What does it cost to align the spins of Au³¹⁺?

Au³¹⁺ (cadmium-like gold) has 48 electrons and a fixed nucleus, with H = Σᵢ(−½∇ᵢ² − 79/rᵢ) + W (continuum, nonrelativistic, atomic units), where W sums 1/rᵢⱼ over 1128 pairs. Bound the lowest energy E(S) at total spin S = 0, 4, 7, 11, 14, 18, 19, 23 and 24, and compare it with the ground state's, E₀.

Bounds, including those on the percentage cost of full polarization, are rounded outwards (lower ones down, upper ones up). Gaps and percentages come from the printed numbers.

The Hartree–Fock determinant [Kr] 4d¹⁰ 4f² ³H gives E₀ ≤ −17381. A multiplet of spin S or more has a component with 24 + S electrons up and 24 − S down, which fill levels separately. Without W, shell n holds n² of each at −3120.5/n²:

S | up, by shell | down, by shell | Σ 1/(2n²) | E(S) ≥
0 | 1 + 4 + 9 + 10 | 1 + 4 + 9 + 10 | 29/8 | −22624
4 | 1 + 4 + 9 + 14 | 1 + 4 + 9 + 6 | 29/8 | −22624
7 | 1 + 4 + 9 + 16 + 1 | 1 + 4 + 9 + 3 | 2891/800 | −22554
11 | 1 + 4 + 9 + 16 + 5 | 1 + 4 + 8 | 319/90 | −22121
14 | 1 + 4 + 9 + 16 + 8 | 1 + 4 + 5 | 1547/450 | −21456
18 | 1 + 4 + 9 + 16 + 12 | 1 + 4 + 1 | 1483/450 | −20568
19 | 1 + 4 + 9 + 16 + 13 | 1 + 4 | 163/50 | −20346
23 | 1 + 4 + 9 + 16 + 17 | 1 | 71/25 | −17725
24 | 1 + 4 + 9 + 16 + 18 | 0 | 59/25 | −14729

This already excludes S = 24 for the ground state. Smearing the 48 electrons to Gaussians of width s lowers their repulsion, and their difference from a screening charge (charges q shaped like exp(−r²/a²)) has a positive Coulomb energy. Dropping that square gives Onsager's inequality W ≥ Σᵢu(rᵢ) − D, with u(r) = maxₛ[Σq erf(r/√(a² + s²))/r − 1/(√(2π)s)] and D = ΣΣqq′/√(π(a² + a′²)). That leaves independent electrons, whose lowest levels we add up. In −½∇² − 79/r + u with no condition on the spin, (q, a) = (1.6, 0.018), (5.7, 0.052), (16, 0.13), (24.7, 0.35) gives D ≤ 4699.70 and, per electron, the lower bounds 1s² −2754.56, 2s² −500.44, 2p⁶ −484.41, 3s² −151.67, 3p⁶ −143.91, 3d¹⁰ −129.03, 4s² −62.16, 4p⁶ −58.67, 4d¹⁰ −52.22, 4f² −43.89, so E₀ ≥ −12959.88 − 4699.70 ≥ −17660.

Refitting the screening for each S, and taking a determinant of that spin, brackets each excitation energy:

S | determinant | E(S) ≤ | E(S) ≥ | E(S) − E₀
0 | [Kr] 4d¹⁰ 4f² | −17381 | −17660 | 0 to 279
4 | [Kr] 4d⁷ 4f⁵ | −17357 | −17635 | 0 to 303
7 | [Ar] 3d¹⁰ 4s² 4p⁵ 4d⁵ 4f⁷ 5s | −17319 | −17593 | 0 to 341
11 | [Ar] 3d⁹ 4s 4p³ 4d⁵ 4f⁷ 5s 5p³ 5d | −17141 | −17403 | 0 to 519
14 | [Ar] 3d⁶ 4s 4p³ 4d⁵ 4f⁷ 5s 5p³ 5d⁴ | −16832 | −17078 | 303 to 828
18 | [Ne] 3s² 3p³ 3d⁵ 4s 4p³ 4d⁵ 4f⁷ 5s 5p³ 5d⁵ 5f³ | −16342 | −16563 | 818 to 1318
19 | [Ne] 3s 3p³ 3d⁵ 4s 4p³ 4d⁵ 4f⁷ 5s 5p³ 5d⁵ 5f⁴ | −16205 | −16419 | 962 to 1455
23 | 1s² 2s 2p³ 3s 3p³ 3d⁵ 4s 4p³ 4d⁵ 4f⁷ 5s 5p³ 5d⁵ 5f⁷ 5g | −14206 | −14368 | 3013 to 3454
24 | 1s 2s 2p³ 3s 3p³ 3d⁵ 4s 4p³ 4d⁵ 4f⁷ 5s 5p³ 5d⁵ 5f⁷ 5g² | −11398 | −11530 | 5851 to 6262

Here are the certificates for four of these rows. For S = 11, (q, a) = (2, 0.02), (7.6, 0.061), (19.5, 0.17), (18.4, 0.43) and D ≤ 4449.52 (the unrounded sum of self-energies near 79.8, 378, 892, 314 and cross terms near 267, 257, 96.5, 926, 363, 876). For S = 14, (q, a) = (2.2, 0.021), (8.1, 0.064), (19.2, 0.19), (18.1, 0.49) and D ≤ 4137.37 (the unrounded sum of self-energies near 91.9, 409, 774, 267 and cross terms near 299, 249, 91.6, 875, 335, 746). For S = 19, (q, a) = (2.3, 0.021), (8.6, 0.068), (15.5, 0.2), (21.4, 0.53) and D ≤ 3738.10 (the unrounded sum of self-energies near 100, 434, 479, 345 and cross terms near 314, 200, 105, 712, 389, 661). For S = 24, (q, a) = (1.8, 0.03), (5.7, 0.084), (15.8, 0.21), (24.7, 0.53) and D ≤ 3024.25 (the unrounded sum of self-energies near 43.1, 154, 474, 459 and cross terms near 130, 151, 94.5, 449, 296, 772). Lower bounds on the filled levels:

subshell | S = 11 | S = 14 | S = 19 | S = 24
1s | 1↑ 1↓ −2763.74 | 1↑ 1↓ −2776.92 | 1↑ 1↓ −2794.85 | 1↑ −2879.70
2s | 1↑ 1↓ −508.63 | 1↑ 1↓ −520.45 | 1↑ 1↓ −535.97 | 1↑ −577.79
2p | 3↑ 3↓ −492.86 | 3↑ 3↓ −505.05 | 3↑ 3↓ −521.22 | 3↑ −569.56
3s | 1↑ 1↓ −156.92 | 1↑ 1↓ −164.22 | 1↑ −174.61 | 1↑ −190.68
3p | 3↑ 3↓ −149.36 | 3↑ 3↓ −157.03 | 3↑ −167.87 | 3↑ −185.79
3d | 5↑ 4↓ −135.08 | 5↑ 1↓ −143.76 | 5↑ −155.68 | 5↑ −176.14
4s | 1↑ −65.39 | 1↑ −68.55 | 1↑ −73.26 | 1↑ −78.89
4p | 3↑ −61.95 | 3↑ −65.18 | 3↑ −70.05 | 3↑ −76.17
4d | 5↑ −55.59 | 5↑ −59.04 | 5↑ −64.27 | 5↑ −70.88
4f | 7↑ −47.31 | 7↑ −51.05 | 7↑ −57.03 | 7↑ −63.35
5s | 1↑ −34.80 | 1↑ −35.95 | 1↑ −37.63 | 1↑ −39.52
5p | 3↑ −33.19 | 3↑ −34.34 | 3↑ −36.05 | 3↑ −38.08
5d | 1↑ −30.28 | 4↑ −31.47 | 5↑ −33.23 | 5↑ −35.33
5f | empty | empty | 4↑ −29.73 | 7↑ −31.53
5g | empty | empty | empty | 2↑ −27.06

So E(11) ≥ −12952.63 − 4449.52 ≥ −17403, E(14) ≥ −12939.71 − 4137.37 ≥ −17078, E(19) ≥ −12680.40 − 3738.10 ≥ −16419 and E(24) ≥ −8505.41 − 3024.25 ≥ −11530. As −17078 > −17381, every ground state of Au³¹⁺ has S ≤ 13. S = 11 is not excluded: its determinant is 240 above the best one, but its gap is 262. Between neighbouring rows the bounds prove E(11) < E(14), E(14) < E(18), E(19) < E(23) and E(23) < E(24).

Each gap, split by evaluating the steps in the determinant, against its exchange energy X (uncertified):

S | gap | smearing loss | dropped square | the rest | X | gap/X
0 | 279 | 123 | 154 | 2 | 294 | 0.95
4 | 278 | 121 | 154 | 3 | 295 | 0.94
7 | 274 | 120 | 152 | 2 | 296 | 0.93
11 | 262 | 113 | 146 | 3 | 291 | 0.90
14 | 246 | 106 | 137 | 3 | 282 | 0.87
18 | 221 | 93 | 125 | 3 | 275 | 0.80
19 | 214 | 90 | 122 | 2 | 275 | 0.78
23 | 162 | 66 | 94 | 2 | 254 | 0.64
24 | 132 | 49 | 82 | 1 | 235 | 0.56

From S = 0 to 24 the antiparallel pairs, which no Fermi hole keeps apart, go from 576 to 0, and the smearing loss from 42% to 21% of X. Full polarization costs between 33.6% and 35.5% of the total binding energy.